Sum-rule bounds on the frontier π polarizability of benzothiophene

Benzothiophene, C₈H₆S, has the SMILES c1ccc2sccc2c1, whose order numbers its heavy atoms. It is held planar, with these (y, z) in Å: C1 (0.50, −2.00), C2 (−0.90, −1.98), C3 (−1.60, −0.78), C4 (−0.89, 0.42), S5 (−1.50, 2.02), C6 (0.07, 2.69), C7 (1.06, 1.76), C8 (0.53, 0.42), C9 (1.22, −0.81). Hydrogens lie on the outer bisectors, with C–H = 1.09 Å. Ĥ is the Coulomb Hamiltonian of 8 of its 10 valence π electrons (62 electrons in all are frozen) in 8 orbitals: π₂² π₃² π₄² π₅² of Hartree–Fock (RHF) in 6-31G, and the 4 virtual π combinations closest to the STO-3G space. Its rounded integrals define a finite-basis problem, not the continuum one. Energies are in Eh, with totals counted from E(RHF) = −703.791 Eh. The Fock levels are π₂ −0.459, π₃ −0.390 (19% each on C7 and S5), π₄ −0.320 (22% each on C1 and C4), π₅ −0.297, π₆ 0.184 (25% on C6), π₇ 0.227 (29% each on C1 and C4), π₈ 0.313 (33% on C7) and π₉ 0.461 (21% on C8). Percentages are uncertified weights of orbitals on atoms and, below, of vectors in excitations i → a of the RHF determinant (only the largest are listed).

ψ is the lowest of 1764 ¹A′ states (in Cs). An excited state n, at ω above it, has strength s = |⟨n|Z|ψ⟩|², where Z sums the electrons' coordinates. Bound α_zz = 2Σs/ω, and likewise α_yy, in atomic units, from the sums m_k = Σsωᵏ, which are expectation values in ψ, and a sharp floor under ω. Bounds are rounded outwards. Widths are taken from the printed bounds; other table entries, intermediate steps and diagnostics use unrounded values.

Z takes ψ into 1763 excited ¹A′ states, as 33% π₅ → π₆, 20% π₄ → π₇ and 18% π₄ → π₆. The lowest (28% π₄ → π₆) has ω ≥ Δ = 0.243. Both ψ and Δ come from an untimed diagonalization, and are then verified. The sums are m₀ = 8.56130, m₁ = 3.38230, m₂ = 1.43424 and m₃ = 0.698541. Putting every ω at Δ gives Unsöld's α_zz ≤ 2m₀/Δ = 17.123/0.243 ≈ 70.5. The mean is a₁ = m₁/m₀ = 0.39507, so by convexity α_zz ≥ 17.123/0.39507 ≈ 43.3. With the variance b₁² = m₂/m₀ − a₁² ≈ 0.01145, the worst case is a 2×2 matrix with elements a₁, b₁ and a* that has one level at Δ. That needs a* = 0.243 + 0.01145/(0.39507 − 0.243) ≈ 0.3183, so α_zz ≤ 17.123/(0.39507 − 0.01145/0.3183) ≈ 47.7. From m₃ the true element is a₂ ≈ 0.9510, and 17.123/(0.39507 − 0.01145/0.9510) ≈ 44.70 is a lower bound again. In general the sums through m_2k fix k Lanczos steps, and α_zz = 2m₀/(a₁ − b₁²/(a₂ − b₂²/…)). As the derivatives of 1/ω alternate in sign, this is too low when cut off after a_k (Gauss), and too high when closed by the a* that puts a pole at Δ (Radau):
k | a_k | b_k | a* | α_zz ≥ | ≤ | width/middle
1 | 0.3951 | 0.1070 | 0.3183 | 43.3 | 47.7 | 9.7%
2 | 0.9510 | 0.2941 | 0.3797 | 44.70 | 45.15 | 1.0%
3 | 0.9448 | 0.5088 | 0.7011 | 44.85 | 44.97 | 0.27%
4 | 1.336 | 0.5638 | 0.7438 | 44.897 | 44.929 | 0.071%
5 | 1.534 | 0.6569 | 0.7894 | 44.9085 | 44.9176 | 0.020%

The 5 steps take 14 ms. At k = 2, Gauss puts the rounded strengths 8.276 at 0.375 and 0.286 at 0.971, and Radau 0.692 at 0.243, 7.699 at 0.393 and 0.170 at 1.089. The uncertified spectrum's main lines are 1.27 at 0.356 (21% π₅ → π₇), 1.18 at 0.366 (35% π₄ → π₆) and 2.09 at 0.379 (14% π₄ → π₈). Radau's pole at Δ gives 13% of its bound, but the real level only 0.60% of α_zz. The upper side has 53% of the unrounded slack. The oscillator strengths sum to 2m₁ = 6.76, against 8 active electrons.

Y takes ψ into 1763 excited ¹A′ states, as 20% π₄ → π₆, 16% π₅ → π₆ and 16% π₃ → π₈. The lowest (28% π₄ → π₆) has ω ≥ Δ = 0.243. Here m₀ = 6.719, so α_yy ≤ 13.44/0.243 ≈ 56, and then:
k | a_k | b_k | a* | α_yy ≥ | ≤ | width/middle
1 | 0.4415 | 0.1079 | 0.3017 | 30.4 | 33.4 | 9.4%
2 | 0.7360 | 0.3173 | 0.4749 | 31.57 | 32.06 | 1.5%
3 | 0.8634 | 0.3982 | 0.6511 | 31.79 | 31.91 | 0.38%
4 | 1.333 | 0.5380 | 0.6675 | 31.838 | 31.867 | 0.091%

By each table's last row, the difference α_zz − α_yy lies in [13.0415, 13.0796], and its sign is settled at k = 1. At a frequency ν < 0.243, 2/ω becomes 1/(ω − ν) + 1/(ω + ν). At k = 5, the ν² coefficient of α_zz lies in [325.6, 327.4], and α_zz(ν) in:
ν | k = 1 | k = 2 | k = 5
0.073 | [44.8, 50.6] | [46.44, 47.12] | [46.716, 46.738]
0.15 | [50.6, 64.9] | [53.1, 55.4] | [53.74, 53.90]
0.22 | [62.8, 160.6] | [67.8, 88.9] | [69.9, 73.2]